The first gap of a non-separable three-dimensional optical lattice, without searching the zone

An atom in the infinite continuum has H = −(∂x² + 2∂y² + 0.75∂z²) + V, of period 2π in each coordinate, with

V = −2.5 C₁ − 2 C₂ − 2.5 C₃ + 0.5 C₄ − 0.8 C₅ − 0.4 C₆ + 0.6 C₇
C₁ = cos x
C₂ = cos y
C₃ = cos z
C₄ = cos x cos y
C₅ = cos x cos z
C₆ = cos 2y
C₇ = cos y cos 2z

All quantities are dimensionless, and Eₙ(k) is the nth Bloch level. Bound Δ = min E₂(k) − max E₁(k).

Bounds are rounded outwards (lower ones down, upper ones up). Percentages and bounds on Δ come from the printed numbers.

First compare with separable potentials. For factors in [−1, 1], a product falls short of 1 by at most the sum of their shortfalls, and is at most the mean of their squares. Both bounds are exact at the origin:

−1 + cos x + cos y ≤ C₄ ≤ 1/2 + (1/4) cos 2x + (1/4) cos 2y
−1 + cos x + cos z ≤ C₅ ≤ 1/2 + (1/4) cos 2x + (1/4) cos 2z
−1 + cos y + cos 2z ≤ C₇ ≤ 1/2 + (1/4) cos 2y + (1/4) cos 4z
V ≥ V₋ = −1.5 − 2 cos x − 0.2 cos 2x − 0.9 cos y − 0.4 cos 2y − 2.5 cos z + 0.4 cos 2z
V ≤ V₊ = 1.35 − 3.3 cos x + 0.125 cos 2x − 2 cos y − 0.125 cos 2y − 3.3 cos z + 0.15 cos 4z

Their bands are sums of one-dimensional bands, whose edges are periodic or antiperiodic levels. Leaving out the constants:

axis | V₋: band 1 starts above | V₋: band 2 starts above | V₊: band 1 ends below
x | −1.139 | 0.651 | −2.029
y | −0.223 | 0.927 | −0.721
z | −1.427 | −0.006 | −2.228

So E₁ ≤ 1.35 − 2.029 − 0.721 − 2.228 = −3.628 and, exciting along y, E₂ ≥ −1.5 − 1.139 + 0.927 − 1.427 = −3.139. That proves Δ ≥ 0.489.

Next put walls at x, y, z = ±π. Every Bloch state is allowed by free (Neumann) walls, and every state within hard (Dirichlet) walls obeys any Bloch condition. So at all k, E₂ is at least the second free level N₂, and E₁ at most the first hard level D₁. The box's states separate by parity. Term by term V ≥ −(2.5×1 + 2×1 + 2.5×1 + 0.5×1 + 0.8×1 + 0.4×1 + 0.6×1) = −9.3, and subdividing the cell proves V ≥ v = −7.11.

The factor cosⁿ(x/2) vanishes on the walls, and has ⟨−∂x²⟩ = n²/(8n − 4) and ⟨cos hx⟩ = n!²/[(n − h)!(n + h)!]. The product with n = 4, 2 and 4 has kinetic energy 4/7 + 2/3 + 3/7, and ⟨C₁⟩ = 4/5, ⟨C₂⟩ = 2/3, ⟨C₃⟩ = 4/5, ⟨C₄⟩ = 8/15, ⟨C₅⟩ = 16/25, ⟨C₆⟩ = 1/6 and ⟨C₇⟩ = 4/15. So D₁ ≤ −3.818, which with the bound from V₋ gives Δ ≥ 0.679.

N₂ is the least of the second all-even free level and the other parities' lowest ones.

In large bases of sines and cosines, Ritz's method and a Schur complement, with V ≥ −7.11 on the omitted functions, give:

walls | first function | its energy | lowest level | second level
free | 1 | 0 | [−3.991, −3.990] | [−1.435, −1.434]
free | sin(z/2) | 1.4375 | [−2.297, −2.296] | –
free | sin(y/2) | 1.5 | [−2.46519, −2.46518] | –
free | sin(x/2) | 1.5 | [−1.914, −1.913] | –
free | sin(y/2) sin(z/2) | 2.9375 | [−0.372, −0.371] | –
free | sin(x/2) sin(z/2) | 2.7375 | [−0.381, −0.380] | –
free | sin(x/2) sin(y/2) | 3.125 | [−0.182, −0.181] | –
free | sin(x/2) sin(y/2) sin(z/2) | 4.3625 | [1.765, 1.766] | –
hard | cos(x/2) cos(y/2) cos(z/2) | −2.6375 | [−3.88136, −3.88135] | –

So N₂ ≥ −2.46519, from the sin(y/2) level, D₁ ≤ −3.88135, and Δ ≥ 1.41616. Conversely, E₂ ≤ −2.46518 at k = (0, 1/2, 0) and E₁ ≥ −3.88136 at (1/2, 1/2, 1/2), so Δ ≤ 1.41618. Reflected in the walls, a box's states are Bloch states, and here the walls lose nothing within the precision. Smaller bases, with at least one function for each level, fall short of that upper bound on Δ as follows.

kinetic energy up to | free functions | N₂ ≥ | D₁ ≤ | Δ ≥ | relative shortfall | time
1 | 11 | −6.63 | −2.63 | −4.00 | 382% | 37 ms
2.5 | 28 | −5.54 | −3.12 | −2.42 | 271% | 89 ms
5 | 65 | −3.43 | −3.77 | 0.34 | 76% | 42 ms
10 | 159 | −2.478 | −3.870 | 1.392 | 1.7% | 43 ms
20 | 398 | −2.46521 | −3.88121 | 1.41600 | 0.013% | 64 ms
40 | 1047 | −2.46519 | −3.88135 | 1.41616 | 0.0014% | 0.2 s

Moving one pair of walls to 0 and 2π gives N₂ ≥ −3.989 and D₁ ≤ −1.83 for x; N₂ ≥ −3.884 and D₁ ≤ −2.464 for y; N₂ ≥ −3.99 and D₁ ≤ −2.227 for z. Each of these fails to separate the bands.